Choosing N-representability conditions beyond P, Q and G: 8 electrons in 6 orbitals of thiozone with its S1–S2–S3 angle at 100°

Thiozone (S₃, SMILES S=S=S, with its heavy atoms numbered from the left), with its S1–S2–S3 angle set to 100°. It lies in the yz plane. Bond lengths in Å: S1–S2, S2–S3 1.93. We keep 8 electrons in 6 atom-centred combinations of RHF/6-31G* orbitals, and freeze the other 40. They are 1 = sp(S1→S2), 2 = sp(S2→S1), 3 = px(S1), 4 = px(S2), 5 = px(S3), 6 = p(S1).

H = Σ h_pq E_pq + ½ Σ (pq|rs)(E_pq E_rs − δ_qr E_ps), where E_pq = a_p†a_q + b_p†b_q, and a and b annihilate up and down electrons. Our bounds are for this finite model, defined by these rounded integrals, with h_pq = h_qp, (pq|rs) = (qp|rs) = (rs|pq) and all others zero. All energies are in millihartree.
h11 = −3039, h22 = −3010, h33 = −2707, h44 = −2615, h55 = −1959, h66 = −2707, h12 = −495, h16 = −31, h26 = −43, h34 = −111, h35 = −13, h45 = −74
(11|11) = 563, (11|22) = 387, (11|33) = 448, (11|44) = 290, (11|55) = 188, (11|66) = 445, (22|22) = 608, (22|33) = 299, (22|44) = 468, (22|55) = 240, (22|66) = 300, (33|33) = 472, (33|44) = 248, (33|55) = 171, (33|66) = 416, (44|44) = 494, (44|55) = 248, (44|66) = 243, (55|55) = 472, (55|66) = 178, (66|66) = 462
(12|12) = 23, (13|13) = 38, (14|14) = 3, (16|16) = 37, (23|23) = 3, (24|24) = 44, (25|25) = 1, (26|26) = 5, (34|34) = 4, (36|36) = 26, (45|45) = 4, (46|46) = 1
(11|12) = 46, (11|26) = 6, (11|34) = 11, (11|35) = 3, (11|45) = −2, (22|12) = 53, (22|16) = 6, (22|26) = 8, (22|34) = 11, (22|35) = −1, (22|45) = −5, (33|12) = 17, (33|16) = −1, (33|26) = 3, (33|34) = 4, (33|35) = 3, (33|45) = −1, (44|12) = 19, (44|16) = 4, (44|26) = 4, (44|35) = −1, (55|12) = 4, (55|16) = 10, (55|26) = 8, (55|34) = −1, (55|35) = 3, (55|45) = 4, (66|12) = 17, (66|16) = −2, (66|26) = 3, (66|34) = 3, (66|35) = 3, (66|45) = −1
(12|16) = 2, (12|26) = 3, (12|34) = 7, (12|45) = −1, (13|14) = 6, (13|23) = 3, (13|24) = 12, (13|25) = −1, (13|46) = 1, (13|56) = 1, (14|23) = 3, (14|24) = 3, (16|26) = 3, (16|35) = 1, (16|45) = 2, (23|24) = 8, (23|25) = −1, (24|25) = −4, (24|46) = 2, (24|56) = 1, (26|45) = 1, (34|45) = −1

How cheaply can we bound the energy E of the lowest singlet to within 0.07? The variational 2-RDM (two-electron reduced density matrix) lower bound, or bootstrap, is a semidefinite program. Its unknowns are the one- and two-body moments (expectation values), and it minimizes ⟨H⟩ under conditions that the true state meets. The moments that it finds, the minimizer, need not be those of any state. They can be taken real, and averaged over spin rotations and the changes of orbitals' signs that leave H unchanged. We start with the sum rules ⟨N⟩ = 8, ⟨E_pq N⟩ = 8⟨E_pq⟩ and ⟨S²⟩ = 0, and with ⟨O†O⟩ ≥ 0 for every O that removes two electrons (the P condition), adds two (Q) or moves one (G). At each step we try further conditions, going on to larger ones, up to a limit, if none gains much. We shortlist them by their results, and from that list keep the cheapest that meets the target, or else the cheapest that gains at least nine tenths as much as the best.

For orbital 1, say, α1 = a1†a1, β1 = b1†b1, α1′ = 1 − α1, n1 = E11, m1 = 2 − n1, q1 = n1 − 1, S1 is its spin, and z1 and s1 project on zero and single occupation. A configuration lists the number of electrons in each orbital. The upper bound comes from a trial state, here the lowest singlet eigenvector, at −13377.885. Its main configurations, with their weights rounded down, are 111212 25.2%, 111122 12.7%, 112112 11.9%, 201212 10.0%, 021212 9.2%, 022112 8.2%. Numbers are computed in floating point unless they are called proved. Proved bounds are rounded outwards. Unproved energies and gains can be off by 1 in their last digit, as we round them so that they add up. Working uses the printed numbers, an expectation value given without working uses the unrounded moments, and a 0 may be a small number rounded.

Step 1. P, Q and G give −13379.688, which leaves a gap of 1.803. We show a few of the moments, rounded, in units of 10⁻⁵. We mostly pick ones that differ a lot from the trial state's, or that a test below depends on.
moment | meaning | trial state | minimizer
z6 | p(S1) empty | 80 | 165
S1·S2 | spin correlation of sp(S1→S2) and sp(S2→S1) | −41250 | −41677
S1·S5 | spin correlation of sp(S1→S2) and px(S3) | −713 | −1537
S2·S5 | spin correlation of sp(S2→S1) and px(S3) | 669 | 1393
S5·S6 | spin correlation of px(S3) and p(S1) | −1 | −52
E16² | a pair from p(S1) to sp(S1→S2) | −2695 | −3973
E42² | a pair from sp(S2→S1) to px(S2) | −1007 | −1743
Against the trial state, the minimizer changes the terms of H that move no electrons by −3.43. Among the others, it saves most on moving a pair from p(S1) to sp(S1→S2) (−0.47), then a pair from sp(S2→S1) to px(S2) (−0.32).

To find the numbered tests, we scan thousands of simple inequalities at the minimizer, and pick a few that it breaks, favouring short ones with a large estimated gain.

(1) X = α5 + β6′ − α6′ takes integer values, so X(X − 1) ≥ 0.
⟨½X(X − 1)⟩ = ⟨α6′ − α5α6′ + α5β6′ − α6′β6′⟩ = 180 − 177 + 142 − 165 = −20, which is impossible. The trial state gives 3.6. Mixing in 20/23.6 ≈ 85% of the trial state would repair it, so alone it can close at most that much of the gap.

Erdahl's T2 condition is ⟨O†O + OO†⟩ ≥ 0 for any sum O of products of a creator followed by two annihilators. The three-body terms cancel.
(2) This tests the amplitude for moving an electron from px(S2) to px(S3) with the T2 operators u = b5†a1a2 and v = b4†a1a2, writing (u,v) for ⟨u†v + vu†⟩.
(u,u) = ⟨α1α2β5′ + α1′α2′β5⟩ = ⟨β5 + α1α2 − α1β5 − α2β5⟩ = 64876 + 231 − 30394 − 34724 = −11, which is already impossible
(v,v) = ⟨α1α2β4′ + α1′α2′β4⟩ = ⟨β4 + α1α2 − α1β4 − α2β4⟩ = 71103 + 231 − 34608 − 36558 = 168
(u,v) = ⟨b5†b4 − b5†b4α1 − b5†b4α2⟩ = 28414 − 11934 − 16353 = 127
For O = 2u − v, (O,O) = 4(−11) + 168 − 4(127) = −384, which is impossible. The trial state gives 430.

T1 is like T2, but for products of three annihilators. Braces limit O to some orbitals. Three sets in braces give the orbitals for each of O's three factors. Doublet or quartet limits O to that spin. We can ask that a few orbitals have a positive reduced density matrix, with only the electron numbers and spins that the other orbitals can complete. Its higher moments are new unknowns, shared with any other condition on those orbitals.
A condition's cost is its number of Lagrange multipliers: one for an equation or inequality, and r(r + 1)/2 for each spin block with r rows, which makes 2034 for P, Q and G. Its least eigenvalue is that of its matrix at the current minimizer, in the moments' units, with a row for each distinct product of operators. Its gain is the rise in the bound when we add it and solve again. A density matrix has a row for each allowed state. Higher moments are chosen to make the least eigenvalue as large as possible, even where kept conditions share them.
To search for good orbitals for a type of condition, we estimate the gains of many choices, solve with up to three of the most promising, and list the best. Other candidates may just take the orbitals of a numbered test. In all we solve with 17 conditions, and list 7.
condition | cost | least eigenvalue | gain
(1) alone | 1 | – | 0.005
(2) with any coefficients | 3 | −77 | 0.032
T1 on {3,4,5} | 37 | −161 | 0.057
quartet T2 on {1,3,4}†{1,3}{2,3} | 45 | −108 | 0.145
density matrix of {1,2,3} | 91 | −18 | 0.497
T2 on {1,2}†{1,2}{4,5} | 172 | −93 | 0.168
T1 on {2,3,4,5} | 220 | −164 | 0.064
We keep the density matrix of {1,2,3}, and the gap falls to 1.306.

Step 2. The unit is now 10⁻⁴.
moment | meaning | trial state | minimizer
S1·S2 | spin correlation of sp(S1→S2) and sp(S2→S1) | −4125 | −4148
S1·S5 | spin correlation of sp(S1→S2) and px(S3) | −71 | −27
S2·S5 | spin correlation of sp(S2→S1) and px(S3) | 67 | 12
E16² | a pair from p(S1) to sp(S1→S2) | −269 | −388
E42² | a pair from sp(S2→S1) to px(S2) | −101 | −164

(3) This tests the amplitude for moving an electron from px(S2) to px(S3) with the T2 operators u = b5†a1a2, v = b3†a1a2 and w = b4†a1a2.
(u,u) = ⟨α1α2β5′ + α1′α2′β5⟩ = ⟨β5 + α1α2 − α1β5 − α2β5⟩ = 1
(v,v) = ⟨α1α2β3′ + α1′α2′β3⟩ = ⟨β3 + α1α2 − α1β3 − α2β3⟩ = 8
(w,w) = ⟨α1α2β4′ + α1′α2′β4⟩ = ⟨β4 + α1α2 − α1β4 − α2β4⟩ = 21
(u,v) = ⟨b5†b3 − b5†b3α1 − b5†b3α2⟩ = −8
(u,w) = ⟨b5†b4 − b5†b4α1 − b5†b4α2⟩ = 12
(v,w) = ⟨b4†b3 − b4†b3α1 − b4†b3α2⟩ = 8
For O = 2u + v − w, (O,O) = 4(1) + 8 + 21 + 4(−8) − 4(12) − 2(8) = −63, which is impossible. The trial state gives 60.

We solve with 14 conditions, and list 7.
condition | cost | least eigenvalue | gain
T1 on {3,5}{4,5}{4,5} | 22 | −14 | 0.077
T2 on {3,4,5}†{1}{2} | 27 | −11 | 0.042
density matrix of {3,4,5} | 91 | −1.9 | 0.101
quartet T2 on {3,4,5}†{1,3,4}{2,3,4} | 171 | −17 | 0.251
T2 on {3,4,5,6}†{5}{4,6} | 172 | −7.4 | 0.065
T2 on {1,2}†{1,2}{4,5} | 172 | −8.1 | 0.066
T1 on {2,3,4,5} | 220 | −18 | 0.095
The last addition has raised the gain of T1 on {2,3,4,5} from 0.064 to 0.095. We keep quartet T2 on {3,4,5}†{1,3,4}{2,3,4}, and the gap falls to 1.055.

Step 3. The unit is now 10⁻⁵.
moment | meaning | trial state | minimizer
z6 | p(S1) empty | 80 | 172
S1·S5 | spin correlation of sp(S1→S2) and px(S3) | −713 | −172
S2·S5 | spin correlation of sp(S2→S1) and px(S3) | 669 | 108
E16² | a pair from p(S1) to sp(S1→S2) | −2695 | −4051
E56E64 | electrons from p(S1) to px(S3) and from px(S2) to p(S1) | 49 | −61

(4) This tests the amplitude for moving an electron from px(S2) to px(S3) with the T2 operators u = b6†a4a6 and v = b6†a5a6.
(u,u) = ⟨α4α6β6′ + α4′α6′β6⟩ = ⟨α6′ − α4α6′ + α4β6′ − α6′β6′⟩ = 199 − 73 + 69 − 172 = 23
(v,v) = ⟨α5α6β6′ + α5′α6′β6⟩ = ⟨α6′ − α5α6′ + α5β6′ − α6′β6′⟩ = 199 − 173 + 137 − 172 = −9, which is already impossible
(u,v) = ⟨−a5†a4α6′ + a5†a4β6′⟩ = −15 + 61 = 46
For O = u − v, (O,O) = 23 + (−9) − 2(46) = −78, which is impossible. The trial state gives 8.7.

The Brillouin conditions are ⟨[H, E_pq]⟩ = 0, which holds in any eigenstate.
We solve with 22 conditions, and list 12. From a long list like this one we also drop some at random, but never the best of all.
condition | cost | least eigenvalue | gain
(4) with any coefficients | 3 | −41 | 0.021
T2 on {6}†{6}{4,5} | 13 | −41 | 0.021
Brillouin conditions | 15 | – | 0.005
T2 on {3,4,5}†{4}{5} | 27 | −40 | 0.015
density matrix of {4,5,6} | 91 | −7.0 | 0.061
density matrix of {3,4,5} | 91 | −9.1 | 0.051
quartet T2 on {1,2,3,4,5,6}†{4,6}{5,6} | 171 | −60 | 0.068
T1 on {4,5}{1,3,4}{1,3,5} | 181 | −86 | 0.032
T1 on {2,3,4,5} | 220 | −93 | 0.036
quartet T2 on {1,2,3,4,5}†{1,4,5}{2,4,5} | 465 | −84 | 0.163
density matrix of {2,3,4,5} | 507 | −9.6 | 0.434
T1 on {1,3,5}{1,4,5}{1,2,4,5} | 551 | −140 | 0.068
We keep the density matrix of {2,3,4,5}, and the gap falls to 0.621.

Step 4.
moment | meaning | trial state | minimizer
z6 | p(S1) empty | 80 | 152
S1·S5 | spin correlation of sp(S1→S2) and px(S3) | −713 | −440
S2·S5 | spin correlation of sp(S2→S1) and px(S3) | 669 | 363
S4·S6 | spin correlation of px(S2) and p(S1) | 1 | −61
E16² | a pair from p(S1) to sp(S1→S2) | −2695 | −3750
Against the trial state, the minimizer changes the terms of H that move no electrons by −1.06. Among the others, it saves most on moving a pair from p(S1) to sp(S1→S2) (−0.39), then an electron from p(S1) to sp(S1→S2) (−0.13).

(5) W = 3 S4·S6 + 2 S5·S6 vanishes unless p(S1) has an unpaired electron. If only orbital 4 has one too, W ≥ −9/4, and if only 5 has, W ≥ −3/2. If both have, W is 5/4 in the quartet and −5/4 ± ½√7 in the doublets. So, rounding down, W ≥ −(21/8) s6.
⟨(21/8) s6 + 3 S4·S6 + 2 S5·S6⟩ = (21/8)(74) + 3(−61) + 2(−35) ≈ −59, which is impossible. The trial state gives 22.2. So alone it can close at most 59/81.2 ≈ 73% of the gap.

The stability condition is ⟨[O†, [H, O]]⟩ ≥ 0 for every combination O of the E_pq, which keeps N and S and so can't lower the energy.
We solve with 26 conditions, and list 12.
condition | cost | least eigenvalue | gain
(5) alone | 1 | – | 0.005
density matrix of {1,3,6} | 91 | −2.8 | 0.091
(5) for every choice of orbitals | 120 | – | 0.006
T2 on {1,2,6}†{6}{1,2,6} | 141 | −40 | 0.023
T1 on {1,2,3,6} | 220 | −23 | 0.007
density matrices of {1,2,6}, {1,3,6}, {1,4,6} and {4,5,6} | 364 | −7.5 | 0.162
quartet T2 on {1,2,3,4,5}†{1,4,5}{2,4,5} | 465 | −66 | 0.077
T1 on {1,4}{3,4,5}{1,2,3,5} | 480 | −14 | 0.002
density matrix of {1,2,4,6} | 507 | −6.9 | 0.203
stability condition | 666 | – | 0.000
T1 on {1,2,3,4,6} | 875 | −43 | 0.050
all of T1 | 2695 | −75 | 0.103
We keep the density matrix of {1,2,4,6}, and the gap falls to 0.418.

Step 5. The unit is now 10⁻⁴.
moment | meaning | trial state | minimizer
S1·S4 | spin correlation of sp(S1→S2) and px(S2) | −99 | −117
S1·S5 | spin correlation of sp(S1→S2) and px(S3) | −71 | −53
S2·S5 | spin correlation of sp(S2→S1) and px(S3) | 67 | 49
E16² | a pair from p(S1) to sp(S1→S2) | −269 | −316
E42² | a pair from sp(S2→S1) to px(S2) | −101 | −115

We solve with 6 conditions, and list 4.
condition | cost | least eigenvalue | gain
density matrices of {1,2,6}, {1,3,6}, {1,4,6} and {4,5,6} | 364 | −0.23 | 0.028
density matrix of {1,2,4,5} | 507 | −0.54 | 0.246
T1 on {1,2,3,4,5} | 875 | −1.1 | 0.001
T2 on {1,2,3,4,5}†{1,2,5}{2,3,5} | 2950 | −2.7 | 0.045
We keep the density matrix of {1,2,4,5}, and the gap falls to 0.172.

Step 6. The unit is now 10⁻⁵.
moment | meaning | trial state | minimizer
m6 | holes in p(S1) | 168 | 238
z6 | p(S1) empty | 80 | 107
q3m6 | excess electrons in px(S1) times holes in p(S1) | 100 | 213
E16 | an electron from p(S1) to sp(S1→S2) | 373 | 389
E16² | a pair from p(S1) to sp(S1→S2) | −2695 | −3077

T2′ extends T2 by letting each of its two squares add its own single annihilators, on any of the same orbitals, to O.
We solve with 12 conditions, and list 8.
condition | cost | least eigenvalue | gain
density matrix of {1,2,5,6} | 507 | −1.1 | 0.033
stability condition | 666 | – | 0.000
T1 on {1,2,3,4,6} | 875 | −4.6 | 0.002
all of T1 | 2695 | −49 | 0.030
T2 on {1,2,3,4,5}†{1,2,5}{2,3,5} | 2950 | −18 | 0.004
T2 on {1,2,3,4,6}†{3,4,5}{1,2,3,5} | 6085 | −77 | 0.023
T2′ on {1,2,3,4,5} | 10455 | −120 | 0.066
T2′ on {2,3,4,5,6}†{1,2,3,4,5}{1,2,3,4,5,6} | 20428 | −119 | 0.099
We keep T2′ on {2,3,4,5,6}†{1,2,3,4,5}{1,2,3,4,5,6}, and the gap falls to 0.073.

We stop here, as the conditions have grown too costly.

These six additions cost 22211, and fall short of the target. Leaving out each addition in turn would lose 0.000, 0.000, 0.033, 0.029, 0.076 and 0.099. For comparison, P, Q and G would leave 1.258 with all of T1 at a cost of 2695, or 0.051 with all of T2′ at a cost of 30201.

For the conditions that we kept, the Lagrange multipliers write H as a constant plus terms with nonnegative expectation values (a sum-of-squares certificate, too long to print). Rounding them and the trial state, checking in exact arithmetic and rounding the result outwards proves −13377.959 ≤ E ≤ −13377.885.
Evaluating the certificate in the trial state shows where the remaining gap is, rounded so as to add up: 0.020 in P, 0.004 in Q, 0.004 in the density matrix of {2,3,4,5}, 0.005 in the density matrix of {1,2,4,6}, 0.008 in the density matrix of {1,2,4,5} and 0.032 in T2′ on {2,3,4,5,6}†{1,2,3,4,5}{1,2,3,4,5,6}. The other conditions have under 0.001 each.